Ground-state bootstrap of coupled anharmonic modes

On the whole of ℝ², with ħ = 1, H = ½(p_x² + p_y²) + V and
  V = 0.25x⁴ + 2y² + 0.25y⁴ + 2x + xy.
Bound the ground energy E₀ on both sides.

Bounds, including derived ones, are rounded outwards (lower ones down, upper ones up). Widths, growth factors and percentages come from the printed numbers, and keep two significant digits.

The partial derivatives of V are
  V_x = x³ + y + 2
  V_y = y³ + x + 4y
Stationarity, ⟨[H, O]⟩ = 0, gives
  O = xp_x: ⟨p_x²⟩ = ⟨x⁴⟩ + ⟨xy⟩ + 2⟨x⟩
  O = yp_y: ⟨p_y²⟩ = ⟨y⁴⟩ + ⟨xy⟩ + 4⟨y²⟩
  O = p_x: ⟨x³⟩ + ⟨y⟩ + 2 = 0
  O = p_y: ⟨y³⟩ + ⟨x⟩ + 4⟨y⟩ = 0
So E₀ = ⟨ε⟩, with ε = 0.75x⁴ + 0.75y⁴ + 2xy + 4y² + 3x.

Every state has ⟨O†O⟩ ≥ 0, and the ground state also has ⟨O†[H, O]⟩ ≥ 0, as O cannot lower its energy. For O = ∂_x + W, with a polynomial W, these are ⟨P⟩ ≥ 0 and ⟨N⟩ ≥ 0, where
  P = xV_x + W² − W_x, N = ½V_xx − 2WV_x + 0.5|∇W|², and likewise in the other variables.

From below:
  O = ∂_x + 1.6 + 0.71x + 0.25y − 0.57x² − 0.01y²: P₁ = 1.3249x⁴ + 0.0114x²y² + 0.0001y⁴ − 0.8094x³ − 0.285x²y − 0.0142xy² − 0.005y³ − 1.3199x² + 1.355xy + 0.0305y² + 5.412x + 0.8y + 1.85
  O = ∂_y − 0.17 + 0.4x + 2y + 0.07x² + 0.11y²: P₂ = 0.0049x⁴ + 0.0154x²y² + 1.0121y⁴ + 0.056x³ + 0.28x²y + 0.088xy² + 0.44y³ + 0.1362x² + 2.6xy + 7.9626y² − 0.136x − 0.9y − 1.9711
  ε − 0.498P₁ − 0.508P₂ + 0.009V_x − 0.005V_y = 0.0877106x⁴ − 0.0135004x²y² + 0.2358034y⁴ + 0.3836332x³ − 0.00031x²y − 0.0376324xy² − 0.22603y³ + 0.5881206x² + 0.00441xy − 0.0601898y² + 0.368912x + 0.0478y + 0.0980188
This equals 0.004 + vᵀGv, where the positive pivots of G's Gaussian elimination show that it is a sum of squares:
  v = (y², x², y, x, 1), G = [0.2358034, −0.0067502, −0.113015, −0.0188162, −0.058; −0.0067502, 0.0877106, −0.000155, 0.1918166, 0.084; −0.113015, −0.000155, 0.0558102, 0.002205, 0.0239; −0.0188162, 0.1918166, 0.002205, 0.4201206, 0.184456; −0.058, 0.084, 0.0239, 0.184456, 0.0940188], pivots ≈ 0.24, 0.088, 0.0015, 3.3×10⁻⁴, 0.0019
Hence E₀ ≥ 0.004.

From above:
  O = ∂_x + 2.2x − 0.1y: N₃ = −4.4x⁴ + 0.2x³y + 1.5x² − 4.4xy + 0.2y² − 8.8x + 0.4y + 2.425
  O = ∂_y − 0.1x + 2.2y: N₄ = 0.2xy³ − 4.4y⁴ + 0.2x² − 3.6xy − 16.1y² + 4.425
  −ε − 0.28N₃ − 0.24N₄ + 0.84V_x − 0.18V_y = 0.482x⁴ − 0.056x³y − 0.048xy³ + 0.306y⁴ + 0.84x³ − 0.18y³ − 0.468x² + 0.096xy − 0.192y² − 0.716x + 0.008y − 0.061
This equals −0.5 + vᵀGv:
  v = (y², xy, x², y, x, 1), G = [0.306, −0.024, −0.005, −0.09, −0.012, −0.116; −0.024, 0.01, −0.028, 0.012, −0.0269, 0.0282; −0.005, −0.028, 0.482, 0.0269, 0.42, −0.419; −0.09, 0.012, 0.0269, 0.04, 0.0198, 0.004; −0.012, −0.0269, 0.42, 0.0198, 0.37, −0.358; −0.116, 0.0282, −0.419, 0.004, −0.358, 0.439], pivots ≈ 0.31, 0.0081, 0.38, 0.0058, 0.0010, 0.021
Hence E₀ ≤ 0.5.

Give weight 1 to x and y and weight 2 to each momentum. Both conditions, for all O up to a total weight, and stationarity, for products of two such O, form a semidefinite program in the moments. Its least and greatest ⟨H⟩ bound E₀, and its duals are checked exactly. The width between the bounds is relative to the zero-point energy, E₀ − min V ≈ 2.14.

constraints | free moments | lower | upper | width | seconds
⟨V⟩ with position moments only | 14 | −2.0961 | none | — | 0.01
weight 2, without ⟨O†[H, O]⟩ ≥ 0 | 11 | 0.007 | none | — | 0.02
weight 2 (8 operators) | 17 | 0.007 | 0.24 | 0.11 | 0.03
weight 3 (16 operators) | 35 | 0.04729 | 0.0501 | 0.0013 | 0.07
weight 4 (30 operators) | 52 | 0.0482558 | 0.048282 | 1.2×10⁻⁵ | 0.4
weight 5 (50 operators) | 85 | 0.04826144 | 0.04826146 | 9.3×10⁻⁹ | 3

Trial states give E₀ ≤ 0.063 (Hartree product) and E₀ ≤ 0.04826146 (44 oscillator states a variable). The bootstrap's upper bound passes the first at weight 3.

With constraints left out at weight 3, each bound's distance from the opposite end of the best interval, [0.04826144, 0.04826146], grows by the factor in brackets:

restriction | lower | upper
no O above weight 2 mixes variables | 0.0472 (×1.1) | 0.0509 (×1.4)
⟨O†O⟩ only without momenta | −0.76 (×830) | 0.094 (×25)
⟨O†[H, O]⟩ ≥ 0 only to weight 2, stationarity kept | 0.007 (×42) | 0.24 (×100)
no O of weight 3 acts on x | 0.034 (×15) | 0.19 (×77)
no O of weight 3 acts on y | 0.020 (×29) | 0.084 (×19)

The same constraints bound other means. The further columns are uncertified.

mean of | certified at weight 3 | a loose optimum at weight 2, without ⟨O†[H, O]⟩ ≥ 0 | Hartree product state
x | [−1.1219, −1.1201] | −1.11 | −1.13
y | [0.23668, 0.23729] | 0.23 | 0.24
x² | [1.5127, 1.5150] | 1.49 | 1.52
y² | [0.28782, 0.28843] | 0.30 | 0.28
xy | [−0.29474, −0.29378] | −0.29 | −0.27
x⁴ | [3.5568, 3.5641] | 3.50 | 3.56
p_x² | [1.0219, 1.0259] | 0.99 | 1.04

The variance of y is at least 0.231, so the dipole sum rule makes its polarizability at least 4 × 0.231² ≥ 0.213. A Gaussian with variances 0.23 and 0.23, centred at (−1.1, 0.24), gives E₀ ≤ 0.0817, above the best upper bound by 1.6% of the zero-point energy. The harmonic approximation min V + ½Σω, with min V ≈ −2.0960 and ω ≈ 1.918, 2.428, gives 0.077, which is provably too high.